A moment hierarchy for spins 2 on a ring of 20 with second-neighbour bonds

All 20 sites have spin s = 2. H = Σ J Sᵢ·Sⱼ over 40 bonds:
J = 3 on 1–3, 1–19, 2–4, 2–20, 3–5, 4–6, 5–7, 6–8, 7–9, 8–10, 9–11, 10–12, 11–13, 12–14, 13–15, 14–16, 15–17, 16–18, 17–19, 18–20
J = 2 on the path 1–2–…–20, 1–20
It has 9.5×10¹³ states and 40 site symmetries. Enclose its ground-state energy E₀.

Bounds are rounded outwards (lower ones down, upper ones up), and μ is rounded up. Gaps and percentages come from the printed bounds.

Luttinger–Tisza. The matrix J has det(x − J) = (x + 6)²(x − 2)(x − 10)(x² + x − 31)²(x² + 5x + 5)²(x⁴ − 6x³ − 29x² + 54x − 19)². Its lowest eigenvalue is about −6.0902 (2-fold), so J + μ ⪰ 0 for μ = 6.091. Then H + ½Σ μSᵢ² is a sum of squares, and E₀ ≥ −½Σ μ s(s+1) = −½(20×6.091×6) ≥ −365.46. With s² instead, unentangled states have ⟨H⟩ ≥ −243.64.

Or split H into solvable pieces and their symmetry images, and add up the minima. S(A) sums the spins on the sites A:
  S₁·S(3,19) ≥ −2×(4 + 1) = −10 [20 images]
  0.5 S(1,2,3)² ≥ 0 [20 images]
Pairs in several pieces get their full J: 2×1 = 2 on 1–2; 3×1 = 3 on 1–3 (and pairs equivalent by symmetry). Subtract the squares' s(s+1) terms, 30×6 = 180. So E₀ ≥ −20×10 − 180 = −380.

Matrix-product states of spin 0 keeping 10, 30, 100 and 300 multiplets (64 s) certify E₀ ≤ −282.11, −289.38, −291.86 and −292.72. From below, minimize ⟨H⟩ over moments that obey ⟨O†O⟩ ≥ 0 for O in a growing span of operators, and two commutator conditions that any ground state meets. Quadratics are Sᵢ·Sⱼ, Sᵢ×Sⱼ and the symmetric traceless tensors SᵢᵃSⱼᵇ (also with i = j). Gaps are relative to the best trial energy, −292.72:
  the identity and the 20 spins, which is Luttinger–Tisza with the best μ (10 moments, <0.1 s): E₀ ≥ −365.42, gap 25%
  + quadratics on the 40 bonds (116 moments, 0.1 s): E₀ ≥ −301.20, gap 2.9%
  + quadratics on 80 pairs within distance 2 (283 moments, 0.2 s): E₀ ≥ −299.91, gap 2.5%
  + quadratics on all 190 pairs (540 moments, 1 s): E₀ ≥ −298.22, gap 1.9%
  + ⟨[H, Sᵢ·Sⱼ×Sₖ]⟩ = 0 (540 moments, 1 s): E₀ ≥ −298.10, gap 1.8%
  + ⟨[O†, [H, O]]⟩ ≥ 0 (540 moments, 4 s): E₀ ≥ −297.23, gap 1.5%
  + Sᵢ(Sⱼ·Sₖ) and Sᵢ·Sⱼ×Sₖ on connected sites (1985 moments, 13 s): E₀ ≥ −294.80, gap 0.71%
So −14.740 ≤ E₀/20 ≤ −14.636. Entanglement gains at least −243.64 + 292.72 = 49.08, and the enclosure's width, 2.08, is 4.2% of that.

The quadratics gain 67.2 in reaching −298.22. That bound falls to −304.42 (9% of the gain lost) without Sᵢ·Sⱼ, falls to −347.18 (73% of the gain lost) without Sᵢ×Sⱼ and falls to −298.31 (under 1% of the gain lost) without the tensors.

Uncertified mean ⟨Sᵢ·Sⱼ⟩ in the last relaxation (trial state in brackets), for 160 of the 190 pairs:
  distance 1: −0.50 (−0.34) on 20 pairs like 1–2, −4.58 (−4.65) on 20 pairs like 1–3
  distance 2: 1.00 (0.65) on 20 pairs like 1–4, 2.94 (3.17) on 20 pairs like 1–5
  distance 3: −1.07 (−0.63) on 20 pairs like 1–6, −2.18 (−2.64) on 20 pairs like 1–7
  distance 4: 0.78 (0.43) on 20 pairs like 1–8
  distance 5: −0.30 (−0.16) on 20 pairs like 1–10
The pieces' gap of 30% arises as the trial state's unrounded correlations give S₁·S(3,19) ≈ −9.30 against −10 and 0.5 S(1,2,3)² ≈ 3.7 against 0.

With ⟨H⟩ at most the trial energy, quadratics and commutators certify that in any ground state ⟨Sᵢ·Sⱼ⟩, averaged over the 20 pairs like 1–2, is in [−1.38, −0.13], out of [−6, 4]. Likewise S(S+1) ≤ 11.5, so the total spin is at most 2.